8 to 31 fermions held together by gravity in two dimensions

N identical fermions move in the two-dimensional continuum at zero total momentum, with H = Σpᵢ²/2m + Σv(rᵢⱼ) over all pairs and v(r) = −1/r. Units are ħ = m = 1. They have three spin states. Bound the bottom E of the spectrum when these hold 4 + 3 + 1, 7 + 2 + 1 or 20 + 9 + 2 particles.

Bounds are rounded outwards (lower ones down, upper ones up), with each boson energy in the summary rounded up. Gaps come from the printed numbers.

Pairs. At zero total momentum H is the sum over pairs of ap² + v with a = 2/N (Hall–Post), so an even pair is above that operator's lowest even level, and an odd pair above its lowest odd one (0 if there is none). Even pairs outnumber odd ones by at most Σ(column − row) over the Young diagram whose columns are the spin populations.
Stars. H is also half the sum, over each choice of a central particle, of the others moving independently around it in ap² + v with a = 1/(N − 1) (Lévy-Leblond). They must fill its levels by Pauli's rule. Let Fₙ be the sum of the lowest n states; labels such as 1p count the levels within a partial wave. A spin state with n particles then contributes [(N − n)Fₙ + nFₙ₋₁]/2.
Upper bounds come from determinants of oscillator orbitals, the lowest being exp(−r²/2s), filled in the order x, y, xx, xy, …. With Q quanta, their internal kinetic energy is (Q + (N − 1))/2s, and their potential energy is a sum of Talmi integrals Iₖ, the means of v in the densities r²ᵏ exp(−r²/2s). As v is concave in r², any tangent α + λr² lies above it, and that solvable problem bounds E from the same side (envelope theory).

N = 4 + 3 + 1. At a = 1/4 the even and odd levels are −4 and −4/9. The diagram gives −4, so at least 16 of the 28 pairs are odd, and E ≥ 12 × (−4) + 16 × (−4/9) ≥ −55.2. At a = 1/7 the lowest states are at or above −7 (1s) and −7/9 (2s, 1p ×2), so E ≥ 2 F₄ + 4.5 F₃ + 1.5 F₂ + 3.5 F₁ = 2 × (−28/3) + 4.5 × (−77/9) + 1.5 × (−70/9) + 3.5 × (−7) ≥ −93.4. The determinant has Q = 6 and ⟨H⟩ = 6.5/s + (83/8)I₀ + (117/8)I₁ − (3/8)I₂ + (27/8)I₃. At s = 0.311, I₀, I₁, … ≈ −2.247, −1.124, −0.8428, −0.7023, so ⟨H⟩ ≈ 20.9 − 41.8 and E ≤ −20.9. The tangent at r = 1.72 has α ≈ −0.8721 and λ ≈ 0.09826, so E ≤ 28α + 13√(16λ) ≤ −8.1.

N = 7 + 2 + 1. At a = 1/5 the even and odd levels are −5 and −5/9. The diagram gives −18, so on average at least 31.5 of the 45 pairs are odd, and E ≥ 13.5 × (−5) + 31.5 × (−5/9) ≥ −85.0. At a = 1/9 the lowest states are at or above −9 (1s), −1 (2s, 1p ×2) and −9/25 (3s, 2p ×2), so E ≥ 1.5 F₇ + 3.5 F₆ + 4 F₂ + 5.5 F₁ = 1.5 × (−327/25) + 3.5 × (−318/25) + 4 × (−10) + 5.5 × (−9) ≥ −153.7. The determinant has Q = 12 and ⟨H⟩ = 10.5/s + (351/32)I₀ + (117/4)I₁ − (257/16)I₂ + (107/4)I₃ − (389/32)I₄ + (25/4)I₅. At s = 0.411, I₀, I₁, … ≈ −1.955, −0.9775, −0.7331, −0.6109, −0.5346, −0.4811, so ⟨H⟩ ≈ 25.55 − 51.11 and E ≤ −25.5. The tangent at r = 2.18 has α ≈ −0.6881 and λ ≈ 0.04826, so E ≤ 45α + 21√(20λ) ≤ −10.3.

N = 20 + 9 + 2. At a = 2/31 the even and odd levels are −31/2 and −31/18. The diagram gives −214, so on average at least 339.5 of the 465 pairs are odd, and E ≥ 125.5 × (−31/2) + 339.5 × (−31/18) ≥ −2530. At a = 1/30 the lowest states are at or above −30 (1s), −10/3 (2s, 1p ×2), −6/5 (3s, 2p ×2, 1d ×2), −30/49 (4s, 3p ×2, 2d ×2, 1f ×2) and −10/27 (5s, 4p ×2, 3d ×2), so E ≥ 5.5 F₂₀ + 10 F₁₉ + 11 F₉ + 4.5 F₈ + 14.5 F₂ + F₁ = 5.5 × (−9784/189) + 10 × (−3238/63) + 11 × (−46) + 4.5 × (−224/5) + 14.5 × (−100/3) + 1 × (−30) ≥ −2020. The determinant has Q = 83 and ⟨H⟩ ≈ 56.5/s − 267.57/√s. At s = 0.178, ⟨H⟩ ≈ 317.4 − 634.2 and E ≤ −316. The tangent at r = 1.83 has α ≈ −0.8197 and λ ≈ 0.08159, so E ≤ 465α + 113√(62λ) ≤ −127.

Summary. The first bound puts every pair in the even level. The gap is between the best lower bound and the upper one, relative to the size of the lower bound.
N | no Pauli rule | parity | stars | upper bound | gap
4 + 3 + 1 | −112.0 | −55.2 | −93.4 | −20.9 | 62% (parity)
7 + 2 + 1 | −225.0 | −85.0 | −153.7 | −25.5 | 70% (parity)
20 + 9 + 2 | −7208 | −2530 | −2020 | −316 | 84% (stars)
Subtracting the energy of a Gaussian state of as many bosons proves that antisymmetry costs at least −55.2 + 87.9 = 32.7 for N = 8, −85.0 + 176.7 = 91.7 for N = 10 and −2020 + 5660 = 3640 for N = 31.